Seven strictly correlated electrons in a dome-shaped cloud with a dome-shaped core

In continuous three-dimensional space, seven electrons have a density ρ that is the sum of a part ∝ (1 − r²/4)² for r < 2, holding 3, and a part ∝ √(1 − r²/100) for r < 10, holding 4. Pairs at distance d repel with w = 1/d. V is the least mean repulsion of any plan, a joint distribution of the 7 positions with density ρ.

Bounds on V are rounded outwards (lower ones down, upper ones up), and percentages come from the printed numbers unless stated otherwise.

A first bound uses only ∫r²ρ = 3·(4/3) + 4·50 = 204. As Σ_{i<j} d² = 7Σ|r_i|² − |Σr_i|², the mean d² of the 21 pairs is at most (1/3)·204 = 68, and since w is falling and convex in d², V is at least 21 times w at that d²: V ≥ 2.54.

Upper bounds. The mean number N(r) within r is 1, 2, … at r = 0.927, 1.28, 1.80, 5.46, 7.07, 8.38. Cut ρ into 1400 thin shells of equal weight, deal them into 200 equally likely configurations, optimize each one's angles and rotate it at random. Placing electrons at N(r) = t, 1 + t, 2 + t, … for 0 < t < 1 gives V ≤ 4.1314, the zigzag t, 2 − t, 2 + t, 4 − t, 4 + t, … gives 4.0939, and annealing the deal gives 4.0824 (2 s).

Lower bounds. Suppose w ≥ g = u(r) + u(r′) + Σ_{l≤L} K_l(r, r′) P_l(cos θ) at all radii and mutual angles θ, where each kernel K_l is positive semidefinite. Summed over all pairs and self-pairs, its term is a sum of squared multipole moments, which average at least those of ρ (zero for l > 0). So V ≥ 6∫ρu + ½∬ρρK₀ − ½Σ∫ρK_l(r, r). A semidefinite program finds g in 18 radial splines, and interval arithmetic checks it everywhere, lowering it slightly where needed. Gaps to the best plan are relative to its repulsion:
L | unknowns | V ≥ | gap | time | g at r = r′ = 4.3
0 | 171 | 3.5241 | 14% | 2 s | 0.116
1 | 342 | 4.0666 | 0.39% | 4 s | 0.157 + 0.045 cos θ
2 | 513 | 4.0764 | 0.15% | 7 s | 0.164 + 0.057 cos θ + 0.009 P₂
3 | 684 | no gain | 0.15% | 11 s | 0.164 + 0.057 cos θ + 0.009 P₂
4 | 855 | no gain | 0.15% | 12 s | 0.164 + 0.057 cos θ + 0.009 P₂
Terms of g under 0.0005 in size are left out.

So 4.0764 ≤ V ≤ 4.0824. What follows is uncertified. In the best plan, multipole fluctuations account for 8% of the unrounded gap (l = 0), 10% (l = 1), 7% (l = 2) and 4% (l = 4). The rest is any other l, w − g on the plan's pairs, and discretization.

The bound's derivative approximates the Kantorovich potential v = δV/δρ; a trap −v would balance the repulsion. The last three columns are averages over the best plan, for an electron at r and for the count within r:
r | N(r) | ρ | v − v(9.5) | r² × outward force | distance to nearest neighbour | count's variance
0.51 | 0.20 | 0.34 | 1.83 | 0.12 | 1.7 | 0.16
0.76 | 0.60 | 0.29 | 1.70 | 0.31 | 1.6 | 0.24
1 | 1.20 | 0.22 | 1.57 | 0.56 | 1.7 | 0.18
1.2 | 1.78 | 0.16 | 1.46 | 0.78 | 1.7 | 0.41
1.5 | 2.57 | 0.077 | 1.30 | 1.12 | 1.8 | 0.52
3 | 3.18 | 0.0015 | 0.744 | 2.43 | 2.9 | 0.15
5.1 | 3.83 | 0.0014 | 0.358 | 3.36 | 5.0 | 0.14
6.3 | 4.48 | 0.0013 | 0.226 | 3.74 | 6.0 | 0.25
7.2 | 5.09 | 0.0011 | 0.148 | 4.07 | 6.7 | 0.11
8.1 | 5.78 | 0.00095 | 0.0833 | 4.38 | 7.5 | 0.76
8.9 | 6.40 | 0.00074 | 0.0336 | 4.59 | 8.0 | 0.78
9.5 | 6.80 | 0.00051 | 0 | 4.72 | 8.4 | 0.27

How closely the rounded series for g follow w at r = r′ = 4.3 (rounded and not yet lowered, they can slightly exceed it):
θ | w | L = 1 | L = 2 | L = 4
15° | 0.891 | 0.200 | 0.227 | 0.227
30° | 0.449 | 0.196 | 0.219 | 0.219
45° | 0.304 | 0.189 | 0.207 | 0.207
60° | 0.233 | 0.180 | 0.191 | 0.191
75° | 0.191 | 0.169 | 0.175 | 0.175
90° | 0.164 | 0.157 | 0.160 | 0.160
105° | 0.147 | 0.145 | 0.146 | 0.146
120° | 0.134 | 0.135 | 0.134 | 0.134
150° | 0.120 | 0.118 | 0.120 | 0.120
180° | 0.116 | 0.112 | 0.116 | 0.116

Each program's dual is a relaxed pair distribution. In any plan 7 + 2⟨Σ_{i<j} P_l(cos θ)⟩ is a mean square, but these distributions need to keep it nonnegative only for l ≤ L:
l | L = 1 | L = 2 | L = 4 | plan
1 | 0.1 | 0.03 | 0.03 | 0.1
2 | −8 | 2.0 | 2.0 | 2.2
3 | 14 | 6 | 7 | 8
4 | 13 | 10 | 10 | 7
5 | 2.5 | 0.5 | 0.6 | 2.6
6 | 6 | 15 | 15 | 13

Some of the plan's configurations, as radii and angles from the outermost, with their repulsion before rounding:
9.8 at 0°, 9.2 at 128°, 6.9 at 128°, 1.9 at 87°, 1.7 at 86°, 1.7 at 45°, 0.40 at 159°: repulsion 4.20
9.1 at 0°, 8.8 at 124°, 6.0 at 102°, 3.6 at 97°, 1.5 at 44°, 1.2 at 155°, 0.59 at 71°: repulsion 4.08
8.4 at 0°, 7.2 at 116°, 6.9 at 112°, 4.3 at 107°, 1.3 at 59°, 1.2 at 55°, 0.71 at 180°: repulsion 4.07
8.0 at 0°, 7.7 at 119°, 6.2 at 107°, 4.8 at 107°, 1.3 at 62°, 1.0 at 52°, 0.80 at 176°: repulsion 4.07
7.6 at 0°, 7.1 at 111°, 6.8 at 108°, 5.2 at 110°, 1.1 at 59°, 1.1 at 59°, 0.89 at 167°: repulsion 4.05